The order of the levels of a Woods–Saxon model of the neutrons in ¹¹⁰Zr

In the continuum in three dimensions, H = −21∇² + V(r), in MeV and fm, with V(r) = −42/(1 + e^(1.5(r − 6.1))). The spin–orbit term −0.7(ℓ·s)V′/r is added. The parameters are round model values. A level's label starts with its number of radial nodes plus one. In what order do the bound levels come, as 70 spin-½ particles fill them, and how short a proof does each step have?

Bounds are rounded outwards (lower ones down, upper ones up), and each staircase's heights away from the curve that it bounds, sometimes with an extra margin. Gaps between levels come from the printed numbers.

At a fixed energy ε, the reduced radial function obeys w″ = Qw, with Q = ℓ(ℓ + 1)/r² + (U − ε)/21 and U the whole potential. By Sturm's theorem its zeros count the sector's levels below ε, and raising Q can only remove zeros. So a staircase above Q can prove that one level is below ε, and a staircase below Q that the next is above. The table lists consecutive levels from a validated integration, leaving out the deepest, with the running number of states. It then gives the gap to the next level, between the middles of their intervals and relative to the lower one's binding energy, a separating ε, and the fewest steps found for the two staircases, with at most 60 each and round radii.

level | E between | states | gap | ε | steps
1f7/2 | −17.31 and −17.30 | 28 | 19% | −16 | 20 + 10
1f5/2 | −14.097 and −14.096 | 34 | 3.4% | – | none found
2p3/2 | −13.619 and −13.618 | 38 | 9.1% | – | none found
2p1/2 | −12.39 and −12.38 | 40 | 19% | −11.2 | 39 + 18
1g9/2 | −9.986 and −9.985 | 50 | 40% | −8 | 14 + 21
2d5/2 | −6.015 and −6.014 | 56 | 15% | – | none found
1g7/2 | −5.135 and −5.134 | 64 | 12% | – | none found
3s1/2 | −4.520 and −4.519 | 66 | 13% | – | none found
2d3/2 | −3.911 and −3.910 | 70 | 40% | −3.1 | 59 + 31
1h11/2 | −2.334 and −2.333 | 82 | – | – | –
In this model the 70 particles close the 2d3/2 shell, at least 1.57 below 1h11/2.

Two of these pairs of staircases are written out below. On a step of height ±k², let a be k times its length. Then y = w′/w becomes k(y + k tanh a)/(k + y tanh a) for +k², and k(y − k tan a)/(k + y tan a) for −k². w starts at zero, and the last step adds a zero if it's entered with y < −k. A wall is an infinitely high step, which starts w at zero or ends the count. Each row gives the radius where a step ends, its height (proved in interval arithmetic), a, the new y and the zeros so far. The proof itself uses unrounded a and y.

For 1f7/2 < −16, ℓ = 3 and ℓ·s = 3/2, and a staircase above Q must give at least one zero:
r | height | a | y | zeros
1.4 | wall | – | ∞ | 0
2.05 | 4.885 | 1.437 | 2.475 | 0
2.45 | 1.619 | 0.5090 | 1.606 | 0
2.8 | 0.765 | 0.3061 | 1.208 | 0
3.1 | 0.299 | 0.1640 | 0.9539 | 0
3.4 | 0.022 | 0.04450 | 0.7469 | 0
3.6 | −0.181 | 0.08509 | 0.6181 | 0
3.8 | −0.285 | 0.1068 | 0.4989 | 0
4.1 | −0.37 | 0.1825 | 0.3359 | 0
4.4 | −0.464 | 0.2044 | 0.1766 | 0
5 | −0.521 | 0.4331 | −0.1411 | 0
5.3 | −0.453 | 0.2019 | −0.2914 | 0
5.5 | −0.38 | 0.1233 | −0.3907 | 0
5.7 | −0.286 | 0.1070 | −0.4862 | 0
5.9 | −0.172 | 0.08295 | −0.5770 | 0
6.1 | −0.044 | 0.04195 | −0.6622 | 0
6.3 | 0.091 | 0.06033 | −0.7422 | 0
6.6 | 0.292 | 0.1621 | −0.8411 | 0
7.1 | 0.569 | 0.3772 | −0.9515 | 0
∞ | 0.882 | – | k ≈ 0.9391 | 1

For 1f5/2 > −16, ℓ = 3 and ℓ·s = −2, and a staircase below Q must give no zeros:
r | height | a | y | zeros
2.15 | 1.368 | 2.515 | 1.185 | 0
2.75 | 0.371 | 0.3655 | 0.8318 | 0
3.2 | −0.025 | 0.07115 | 0.5968 | 0
3.7 | −0.279 | 0.2641 | 0.3477 | 0
5.1 | −0.41 | 0.8964 | −0.2699 | 0
5.4 | −0.29 | 0.1616 | −0.3895 | 0
5.8 | −0.159 | 0.1595 | −0.5383 | 0
6.2 | 0.069 | 0.1051 | −0.6502 | 0
6.8 | 0.317 | 0.3378 | −0.7483 | 0
∞ | 0.621 | – | k ≈ 0.7880 | 0

For 1g9/2 < −8, ℓ = 4 and ℓ·s = 2, and a staircase above Q must give at least one zero:
r | height | a | y | zeros
2.05 | wall | – | ∞ | 0
2.8 | 3.14 | 1.329 | 2.039 | 0
3.3 | 0.936 | 0.4837 | 1.271 | 0
3.7 | 0.229 | 0.1914 | 0.9061 | 0
4 | −0.134 | 0.1098 | 0.6801 | 0
4.3 | −0.328 | 0.1718 | 0.4815 | 0
4.6 | −0.469 | 0.2055 | 0.2955 | 0
5.4 | −0.561 | 0.5992 | −0.1702 | 0
5.7 | −0.463 | 0.2041 | −0.3280 | 0
6 | −0.312 | 0.1676 | −0.4691 | 0
6.3 | −0.129 | 0.1077 | −0.5915 | 0
6.6 | 0.06 | 0.07348 | −0.6970 | 0
7.1 | 0.325 | 0.2850 | −0.8155 | 0
∞ | 0.598 | – | k ≈ 0.7733 | 1

For 2d5/2 > −8, ℓ = 2 and ℓ·s = 1, and a staircase below Q must give at most one zero:
r | height | a | y | zeros
1.05 | 3.82 | 2.052 | 2.020 | 0
1.4 | 1.44 | 0.4200 | 1.496 | 0
1.7 | 0.45 | 0.2012 | 1.129 | 0
1.95 | −0.04 | 0.05000 | 0.8728 | 0
2.2 | −0.38 | 0.1541 | 0.6369 | 0
2.45 | −0.62 | 0.1969 | 0.4132 | 0
2.7 | −0.79 | 0.2222 | 0.1922 | 0
2.95 | −0.92 | 0.2398 | −0.04032 | 0
3.3 | −1.05 | 0.3586 | −0.4308 | 0
5.1 | −1.2 | 1.972 | 1.117 | 1
5.4 | −1.09 | 0.3132 | 0.5784 | 1
5.6 | −0.97 | 0.1970 | 0.3418 | 1
5.8 | −0.87 | 0.1865 | 0.1550 | 1
6 | −0.75 | 0.1732 | 0.003401 | 1
6.2 | −0.62 | 0.1575 | −0.1216 | 1
6.4 | −0.48 | 0.1386 | −0.2236 | 1
6.7 | −0.33 | 0.1723 | −0.3472 | 1
7 | −0.13 | 0.1082 | −0.4314 | 1
7.4 | 0.04 | 0.08000 | −0.5019 | 1
8 | 0.21 | 0.2750 | −0.5366 | 1
∞ | 0.35 | – | k ≈ 0.5916 | 1